Magnetization steps of spins 3/2 on a hexagonal antiprism

All 12 sites have spin s = 3/2. H = Σ J Sᵢ·Sⱼ over 24 bonds:
J = 2 on 1–2, 1–6, 2–3, 3–4, 4–5, 5–6, 7–8, 7–12, 8–9, 9–10, 10–11, 11–12
J = 1 on 1–7, 1–8, 2–8, 2–9, 3–9, 3–10, 4–10, 4–11, 5–11, 5–12, 6–7, 6–12
Bound the lowest energy E(S) of each total spin. With M the total Sᶻ, which M are provably the ground state's in H − hM?

Bounds on E(S) are rounded outwards (lower ones down, upper ones up). Gaps, steps and percentages come from the printed numbers.

The polarized state has E(18) = 12×4.5 + 12×2.25 = 81. A magnon Σ uᵢS⁻ᵢ lowers this by ε if εuᵢ = Σⱼ J sⱼ(uᵢ − uⱼ). Here Σⱼ J sⱼ is 9 on every site, which leads to ε(ε − 6)(ε − 21/2)²(ε − 27/2)²(ε − 15)²(ε² − 12ε + 117/4)² = 0. The largest ε is 15 (2-fold). With each spin split into 2s spins 1/2, magnons are bosons whose hard cores and SᶻSᶻ repulsion (J > 0) only raise the energy, so E(18 − k) ≥ 81 − 15k, and ε is the saturation field. A mode with this ε has u = 1 on {1,3,5} and −1 on {2,4,6}, and 0 elsewhere.

For S = 3, split H − 2.25M into solvable pieces and their symmetry images, whose minima add up to a lower bound. S(A) sums the spins on the sites A, and a ⊗ b → c gives the sizes of two spins and of their sum. M′ is a piece's own M:
  0.75 S₁·S(2,6) is least at 3/2 ⊗ 3 → 3/2: 0.75×(−6) = −4.5 [12 images]
  0.25 S(1,2,8)² − 0.75M′ is least at spin 1/2: 0.25×0.75 − 0.75×(1/2) = −0.1875 [12 images]
Bonds in several pieces get their full J: 2×0.75 + 0.5 = 2 on 1–2; 2×0.5 = 1 on 1–7 (and bonds equivalent by symmetry). The pieces' fields total 3×0.75 = 2.25 on every site. Subtract the squares' s(s+1) terms, 33.75. The sum is −12×4.5 − 12×0.1875 − 33.75 = −90, so at M = S, E(S) ≥ −90 + 2.25S.

A moment bound minimizes ⟨H⟩ requiring only ⟨O†O⟩ ≥ 0 for spin polynomials O of a given degree (at degree 3, scalars and vectors on connected sites), and that S² acts as S(S+1) in the moments used. From degree 2 it also uses two facts about a sector's lowest state: ⟨[H, Sᵢ·Sⱼ×Sₖ]⟩ = 0, and ⟨[O, [H, O]]⟩ ≥ 0 for O = Σ c Sᵢ·Sⱼ. At S = 3 the sizes are 6 (<0.1 s), 126 (0.2 s) and 800 (2 s) moments. Certified bounds on E(S), with the pieces retuned for each S:
S | multiplets | magnons ≥ | pieces ≥ | degree 1 ≥ | degree 2 ≥ | degree 3 ≥ | trial ≤
17 | 11 | 66.00 | 65.25 | 37.49 | 65.33 | 65.99 | 66.00
16 | 66 | 51.00 | 49.50 | 23.33 | 50.51 | 51.25 | 51.31
15 | 286 | 36.00 | 33.75 | 9.99 | 36.52 | 37.30 | 37.72
14 | 989 | 21.00 | 18.00 | −2.51 | 23.37 | 24.23 | 24.47
13 | 2871 | 6.00 | 3.75 | −14.17 | 11.07 | 11.98 | 12.51
12 | 7216 | −9.00 | −10.50 | −25.01 | −0.38 | 0.53 | 0.89
11 | 16,016 | −24.00 | −21.75 | −35.01 | −10.99 | −10.09 | −9.45
10 | 31,812 | −39.00 | −33.00 | −44.17 | −20.75 | −19.88 | −19.44
9 | 57,068 | −54.00 | −42.75 | −52.51 | −29.65 | −28.84 | −28.11
8 | 93,016 | −69.00 | −52.50 | −60.01 | −37.69 | −36.94 | −36.42
7 | 138,216 | −84.00 | −62.25 | −66.67 | −44.87 | −44.19 | −43.40
6 | 187,396 | −99.00 | −72.00 | −72.51 | −51.19 | −50.57 | −50.00
5 | 231,308 | −114.00 | −77.25 | −77.51 | −56.63 | −56.07 | −55.28
4 | 258,192 | −129.00 | −81.00 | −81.67 | −61.21 | −60.68 | −60.16
3 | 256,816 | −144.00 | −83.25 | −85.01 | −64.91 | −64.41 | −63.70
2 | 220,286 | −159.00 | −85.50 | −87.51 | −67.73 | −67.24 | −66.86
1 | 149,226 | −174.00 | −85.50 | −89.17 | −69.64 | −69.18 | −68.63
0 | 52,844 | −189.00 | −85.50 | −90.01 | −70.59 | −70.17 | −70.05

Relative to the spectrum's width, about 81 + 70.05 = 151.05, the worst gaps to the trial energies are 79% for magnons (at S = 0), 15% for pieces (at S = 6), 19% for degree 1 (at S = 17), 1.0% for degree 2 (at S = 9) and 0.52% for degree 3 (at S = 5).

M = S is lowest wherever its trial energy − hS is below the lower bound − hS′ of every other spin S′. That proves these steps below saturation:
  M = 0 between h = 0 and −69.18 + 70.05 = 0.87
  M = 2 between h = −66.86 + 69.18 = 2.32 and −64.41 + 66.86 = 2.45
  M = 12 between h = 0.89 + 10.09 = 10.98 and 11.98 − 0.89 = 11.09
  M = 14 between h = 24.47 − 11.98 = 12.49 and 37.3 − 24.47 = 12.83
  M = 15 between h = 37.72 − 24.23 = 13.49 and 51.25 − 37.72 = 13.53
  M = 16 between h = 51.31 − 37.3 = 14.01 and 66 − 51.31 = 14.69
  M = 17 between h = 66 − 51.25 = 14.75 and 81 − 66 = 15
The widest of these, at M = 0, spans 5.8% of the saturation field. The table leaves M = 1, 3, 4, 5, 6, 7, 8, 9, 10, 11 and 13 undecided.